A lower bound worked in full for triplet SiCS, (4e, 4o)

The model geometry, chosen for the triplet, is linear, with these bond lengths in Å: Si–C 1.75; C–S 1.57. H is the Coulomb Hamiltonian of 4 electrons in the 4 natural orbitals of a ³A₂ CASSCF/def2-SVP solution, with 16 inner orbitals (10 a₁, 3 b₁, 3 b₂) kept full.

Orbitals (C2v labels; main atomic weights):
1 (a₁): σ(C–S); S 3p 49%, C 2p 34%
2 (b₁), 3 (b₂): mixed π; Si 3p 49%, S 3p 26%
4 (a₁): σ*(C–S); S 3p 40%, C 2p 24%, C 2s 16%

With E_pq = Σ_σ a†_pσ a_qσ, and leaving out the constant energy of the nuclei and inner orbitals, H = Σ h_pq E_pq + ½ Σ (pq|rs)(E_pq E_rs − δ_qr E_ps). The integrals below, rounded to whole millihartrees (mEh), define this finite model, whose lower bounds say nothing about the continuum. Those not related to them by permutation symmetry are zero.
h₁₁ = −1956, h₂₂ = −1171, h₃₃ = −1171, h₄₄ = −988, h₁₄ = 151
(11|11) = 619, (22|22) = 300, (33|33) = 300, (44|44) = 621, (11|22) = 302, (11|33) = 302, (11|44) = 599, (22|33) = 277, (22|44) = 304, (33|44) = 304
(12|12) = 6, (13|13) = 6, (14|14) = 143, (23|23) = 11, (24|24) = 9, (34|34) = 9
(11|14) = −94, (12|24) = −1, (13|34) = −1, (14|22) = −29, (14|33) = −29, (14|44) = −101

Enclose its lowest triplet energy E by a trial state and a certificate short enough to check.

Energy bounds are rounded outwards (lower ones down, upper ones up), and floors on eigenvalues and the certificate's constant are rounded down. Gaps come from the printed energies.

The determinant Φ with occupations |2110⟩ and parallel open spins has E₀ = 2h₁₁ + h₂₂ + h₃₃ + (11|11) + 2(11|22) + 2(11|33) + (22|33) − (12|12) − (13|13) − (23|23) = −4173. These orthogonal functions have its spin:
E₄₁²Φ/2, with coupling to Φ (14|14) = 143, lies −2h₁₁ + 2h₄₄ − (11|11) + (44|44) − 2(11|22) − 2(11|33) + 2(22|44) + 2(33|44) + (12|12) + (13|13) − (24|24) − (34|34) = 1940 above it
On Φ and these, H − E₀ has the lower triangle [0; 143, 1940]. The coefficients 1, −0.07 give E ≤ −4173 − 10.514/1.0049 ≤ −4183.46. Full CI, which is numerically exact, gives E ≤ −4183.490, so the correlation energy E₀ − E is 10.490 mEh.

On 4 electrons, H is a sum over pairs of K = (h + h′)/3 + v, where h and h′ act on the pair's two electrons and v is their repulsion. A triplet has on average 2 singlet and 4 triplet pairs. Each costs at least K's lowest eigenvalue for its spin (the D condition). The normalized pair 11 has 2×(−1956)/3 + 619 = −685.0, and 12 has (−1956 − 1171)/3 + 302 ± 6. Here are K's blocks, as rounded lower triangles, each with a floor on its eigenvalues that was proved by exact elimination.
Singlet 11, 14, 22, 33, 44: [−685.0; −61.8, −239.3; 6.0, −1.4, −480.7; 6.0, −1.4, 11.0, −480.7; 143.0, −71.7, 9.0, 9.0, −37.7] ≥ −719.8
Singlet 12, 24: [−734.3; 20.3, −406.7] ≥ −735.6
Singlet 13, 34: [−734.3; 20.3, −406.7] ≥ −735.6
Singlet 23: at least −492.7
Triplet 12, 24: [−746.3; −22.3, −424.7] ≥ −747.9
Triplet 13, 34: [−746.3; −22.3, −424.7] ≥ −747.9
Triplet 14: at least −525.4
Triplet 23: at least −514.7
So E ≥ −2×735.6 − 4×747.9 = −4462.8, a gap of 2663% of the correlation energy.

Holes give the Q condition. The full shell has the Fock elements F₁₁ = −1956 + 619 + 2×302 − 6 + 2×302 − 6 + 2×599 − 143 = 914, F₂₂ = −1171 + 300 + 2×302 − 6 + 2×277 − 11 + 2×304 − 9 = 869, F₃₃ = −1171 + 300 + 2×302 − 6 + 2×277 − 11 + 2×304 − 9 = 869, F₄₄ = −988 + 621 + 2×599 − 143 + 2×304 − 9 + 2×304 − 9 = 1886 and F₁₄ = −158, and the energy tr(h + F) = −748. Its 4 holes have −F for h and the same repulsion, and form 2 singlet and 4 triplet pairs.
Singlet 11, 14, 22, 33, 44: [9.7; −58.5, −191.3; 6.0, −1.4, −279.3; 6.0, −1.4, 11.0, −279.3; 143.0, −68.4, 9.0, 9.0, −636.3] ≥ −673.2
Singlet 12, 24: [−286.3; 22.7, −605.3] ≥ −607.0
Singlet 13, 34: [−286.3; 22.7, −605.3] ≥ −607.0
Singlet 23: at least −291.4
Triplet 12, 24: [−298.3; −24.7, −623.3] ≥ −625.2
Triplet 13, 34: [−298.3; −24.7, −623.3] ≥ −625.2
Triplet 14: at least −477.4
Triplet 23: at least −313.4
So E ≥ −748 − 2×673.2 − 4×625.2 = −4595.2, a gap of 3925%.

Subtracting squares first does better. Let γ_pq = ⟨E_pq⟩ and Γ_pq,rs = Σ_στ ⟨a†_pσ a†_qτ a_sτ a_rσ⟩ = Γ_qp,sr = Γ_rs,pq in a real state, so that ⟨H⟩ = Σ h_pq γ_pq + ½ Σ (pr|qs) Γ_pq,rs. ‖B‖² is ⟨B†B⟩ summed over any spin components, P†_pq = a†_p↑a†_q↓ + a†_q↑a†_p↓ (one term if p = q), and σ_pq = a†_p σ a_q with Pauli's matrices.
s₁ = ‖P†₁₄ − 0.34P†₁₁ − 0.03P†₄₄‖² = 2.1165 − 1.1156γ₁₁ − 1.0009γ₄₄ + 0.74γ₁₄ + 0.0578Γ₁₁,₁₁ + Γ₁₄,₁₄ + Γ₁₄,₄₁ + 0.00045Γ₄₄,₄₄ − 0.68Γ₁₁,₁₄ + 0.0102Γ₁₁,₄₄ − 0.06Γ₁₄,₄₄
s₂ = ‖P†₁₁ + 0.34P†₁₄ + 0.07P†₄₄‖² = 1.2361 − 1.1156γ₁₁ − 0.1205γ₄₄ − 0.7276γ₁₄ + 0.5Γ₁₁,₁₁ + 0.1156Γ₁₄,₁₄ + 0.1156Γ₁₄,₄₁ + 0.00245Γ₄₄,₄₄ + 0.68Γ₁₁,₁₄ + 0.07Γ₁₁,₄₄ + 0.0476Γ₁₄,₄₄
s₃ = ‖σ₁₄ − 0.07σ₄₁‖² = 0.0147γ₁₁ + 3γ₄₄ − 2.0098Γ₁₄,₁₄ − 1.0049Γ₁₄,₄₁ + 0.42Γ₁₁,₄₄
s₄ = ‖P†₂₂ + P†₃₃ + 0.33P†₁₁‖² = 2.1089 − 0.1089γ₁₁ − γ₂₂ − γ₃₃ + 0.05445Γ₁₁,₁₁ + 0.5Γ₂₂,₂₂ + 0.5Γ₃₃,₃₃ + 0.33Γ₁₁,₂₂ + 0.33Γ₁₁,₃₃ + Γ₂₂,₃₃
s₅ = ‖σ₁₄ − 0.07σ₄₁‖² = 0.0147γ₁₁ + 3γ₄₄ − 2.0098Γ₁₄,₁₄ − 1.0049Γ₁₄,₄₁ + 0.42Γ₁₁,₄₄

In ⟨H⟩ − 408s₁ − 230s₂ − 113.2s₃ − 15s₄ − 113.3s₅, these coefficients change:
constant: −2.1165×408 − 1.2361×230 − 2.1089×15 ≥ −1179.47
γ₁₁: −1956 + 1.1156×408 + 1.1156×230 − 0.0147×113.2 + 0.1089×15 − 0.0147×113.3 ≈ −1245.94
γ₂₂: −1171 + 15 = −1156
γ₃₃: −1171 + 15 = −1156
γ₄₄: −988 + 1.0009×408 + 0.1205×230 − 3×113.2 − 3×113.3 ≈ −1231.42
γ₁₄: 302 − 0.74×408 + 0.7276×230 ≈ 167.43
Γ₁₁,₁₁: 309.5 − 0.0578×408 − 0.5×230 − 0.05445×15 ≈ 170.1
Γ₁₄,₁₄: 599 − 408 − 0.1156×230 + 2.0098×113.2 + 2.0098×113.3 ≈ 619.63
Γ₁₄,₄₁: 143 − 408 − 0.1156×230 + 1.0049×113.2 + 1.0049×113.3 ≈ −63.98
Γ₂₂,₂₂: 150 − 0.5×15 = 142.5
Γ₃₃,₃₃: 150 − 0.5×15 = 142.5
Γ₄₄,₄₄: 310.5 − 0.00045×408 − 0.00245×230 ≈ 309.75
Γ₁₁,₁₄: −188 + 0.68×408 − 0.68×230 = −66.96
Γ₁₁,₂₂: 6 − 0.33×15 = 1.05
Γ₁₁,₃₃: 6 − 0.33×15 = 1.05
Γ₁₁,₄₄: 143 − 0.0102×408 − 0.07×230 − 0.42×113.2 − 0.42×113.3 ≈ 27.61
Γ₁₄,₄₄: −202 + 0.06×408 − 0.0476×230 ≈ −188.47
Γ₂₂,₃₃: 11 − 15 = −4
Sharing each, unrounded, among its equal moments gives new integrals, and a new K.
Singlet 11, 14, 22, 33, 44: [−490.43; −7.88, −270.13; 1.05, −1.41, −485.67; 1.05, −1.41, −4.00, −485.67; 27.61, −93.80, 9.00, 9.00, −201.44] ≥ −493.08
Singlet 12, 24: [−492.65; −2.10, −482.81] ≥ −493.08
Singlet 13, 34: [−492.65; −2.10, −482.81] ≥ −493.08
Singlet 23: at least −482.67
Triplet 12, 24: [−504.65; 0.10, −500.81] ≥ −504.66
Triplet 13, 34: [−504.65; 0.10, −500.81] ≥ −504.66
Triplet 14: at least −142.18
Triplet 23: at least −504.67
So E ≥ −1179.47 − 2×493.08 − 4×504.67 = −4184.31, a gap of 7.8%, and with the short trial state −4184.31 ≤ E ≤ −4183.46.

What each square buys, with the weights optimized afresh each time:
square | E ≥ with those up to it | E ≥ with all but it
s₁ | −4426 | −4436
s₂ | −4283.2 | −4419
s₃ | −4186.2 | −4184.3
s₄ | −4184.3 | −4186.2
s₅ | −4184.3 | −4184.3

A semidefinite program over all squares of aa, a†a† and a†a (DQG) certifies −4183.505 (a gap of 0.14%, in 0.02 s). Adding T1 and T2′, the sums of two squares of cubic operators whose three-electron terms cancel, gives −4183.491 (exact but for rounding).